The magnetization curve of the spin-1 XXZ J₁–J₂ chain with single-ion anisotropy

Each site n ∈ ℤ has a spin Sₙ of length 1 (ħ = 1), and

H = H₀ − h Sᶻ_total, with H₀ = Σₙ [−(SˣₙSˣₙ₊₁ + SʸₙSʸₙ₊₁) − 3 SᶻₙSᶻₙ₊₁ + SˣₙSˣₙ₊₂ + SʸₙSʸₙ₊₂ + 3 SᶻₙSᶻₙ₊₂ − 0.5 (Sᶻₙ)²].

Bound M, the ground state's Sᶻ per site, for h ≥ 0.

Bounds on energies, M and h are rounded outwards (lower ones down, upper ones up). Widths come from the printed bounds.

Let e(h) be the ground-state energy per site. At h = 2.4, the translates of

K = −0.5 (Sˣ₁Sˣ₂ + Sʸ₁Sʸ₂) − 0.5 (Sˣ₂Sˣ₃ + Sʸ₂Sʸ₃) − 1.5 Sᶻ₁Sᶻ₂ − 1.5 Sᶻ₂Sᶻ₃ + Sˣ₁Sˣ₃ + Sʸ₁Sʸ₃ + 3 Sᶻ₁Sᶻ₃ − 0.2 (Sᶻ₁)² − 0.1 (Sᶻ₂)² − 0.2 (Sᶻ₃)² − 1.2 Sᶻ₁ − 1.2 Sᶻ₃

add up to H. The lowest sectors of K begin at −4.020 for total Sᶻ = −1 (6 states), −3.930 for 0 (7), −4.027 for 1 (6) and −4 for 2 (3). So e(2.4) ≥ −4.027.

Below, L ≤ e comes in the same way from clusters of up to five spins, with the best added operator that cancels between translates. These are separate certificates, which are not printed, and L(2.4) = −3.653 improves on the bound from K. A matrix-product state with ⟨H₀⟩ ≤ ε and magnetization m (both rounded safely) gives e ≤ U = ε − hm, rounded up. Reversing all spins shows that M ≥ 0 for h > 0. A ground state at h is a trial state at h′, so (h′ − h)M ≤ U(h) − L(h′), and the best h′ on each side gives the last column. A cluster certificate proves M = 1 for h > 3.344.

h | ε | m | U | L | proved M
0 | −3.6237 | 0 | −3.6237 | −3.645 | within ±0.013
0.3 | −3.6237 | 0 | −3.6237 | −3.645 | 0 to 0.014
0.6 | −3.6237 | 0 | −3.6237 | −3.645 | 0 to 0.017
0.9 | −3.6237 | 0 | −3.6237 | −3.645 | 0 to 0.020
1.2 | −3.6237 | 0 | −3.6237 | −3.646 | 0 to 0.025
1.5 | −3.6237 | 0 | −3.6237 | −3.646 | 0 to 0.033
1.8 | −3.6237 | 0 | −3.6237 | −3.647 | 0 to 0.049
2.1 | −3.6237 | 0 | −3.6237 | −3.649 | 0 to 0.098
2.4 | −3.6237 | 0 | −3.6237 | −3.653 | 0 to 0.21
2.7 | −3.6237 | 0 | −3.6237 | −3.685 | 0 to 0.35
3 | −2.9499 | 0.2451 | −3.6852 | −3.745 | 0.05 to 0.49
3.3 | −0.5429 | 0.987 | −3.8 | −3.83 | 0.19 to 1
3.6 | −0.5 | 1 | −4.1 | −4.1 | 1

The trial energy −3.6237 exceeds L(2.4) by at most 0.0293, so M ≤ 0.0293/(2.4 − h) below 2.4. For 0 < h ≤ 2.025, this keeps M within 0 to 0.079. The trial state at h = 0 has, averaged over n, ⟨SˣₙSˣₙ₊₁ + SʸₙSʸₙ₊₁⟩ = 0.045, ⟨SᶻₙSᶻₙ₊₁⟩ = −0.001, ⟨SˣₙSˣₙ₊₂ + SʸₙSʸₙ₊₂⟩ = −0.199, ⟨SᶻₙSᶻₙ₊₂⟩ = −0.965 and ⟨(Sᶻₙ)²⟩ = 0.978.

At h = 1.5, the rows 0 and 2.4 give (−3.645 + 3.6237)/1.5 ≤ M ≤ (−3.6237 + 3.653)/0.9. That interval depends on the cluster as follows. The row S₁S₂S₃ beats the −4.027 of K on the same cluster, because K has only simple weights and no other added operator.

cluster | L(0) | L(2.4) | M(1.5) | width, as a part of saturation | time
S₁S₂S₃ | −4.013 | −4.013 | 0 to 0.44 | 44% | 0.1 s
S₁…S₄ | −4.002 | −4.002 | 0 to 0.43 | 43% | 0.2 s
up to 5 spins | −3.645 | −3.653 | 0 to 0.033 | 3.3% | 0.7 s

The rounded table can't prove an exactly flat plateau, but it limits how wide one can be. A state of magnetization M has ⟨H₀⟩ ≥ L + hM for every row of the first table. To be a ground state it must lie at or below every trial energy, which is possible only between the fields listed here for chosen values of M, and in any case not beyond the saturation bound 3.344.

M | ⟨H₀⟩ ≥ | lowest h | highest h
0 | −3.645 | 0 | (−2.9499 + 3.645)/0.2451 ≤ 2.84
1/2 | −2.18 | (−2.18 + 2.9499)/(0.5 − 0.2451) ≥ 3.02 | (−0.5 + 2.18)/(1 − 0.5) ≤ 3.36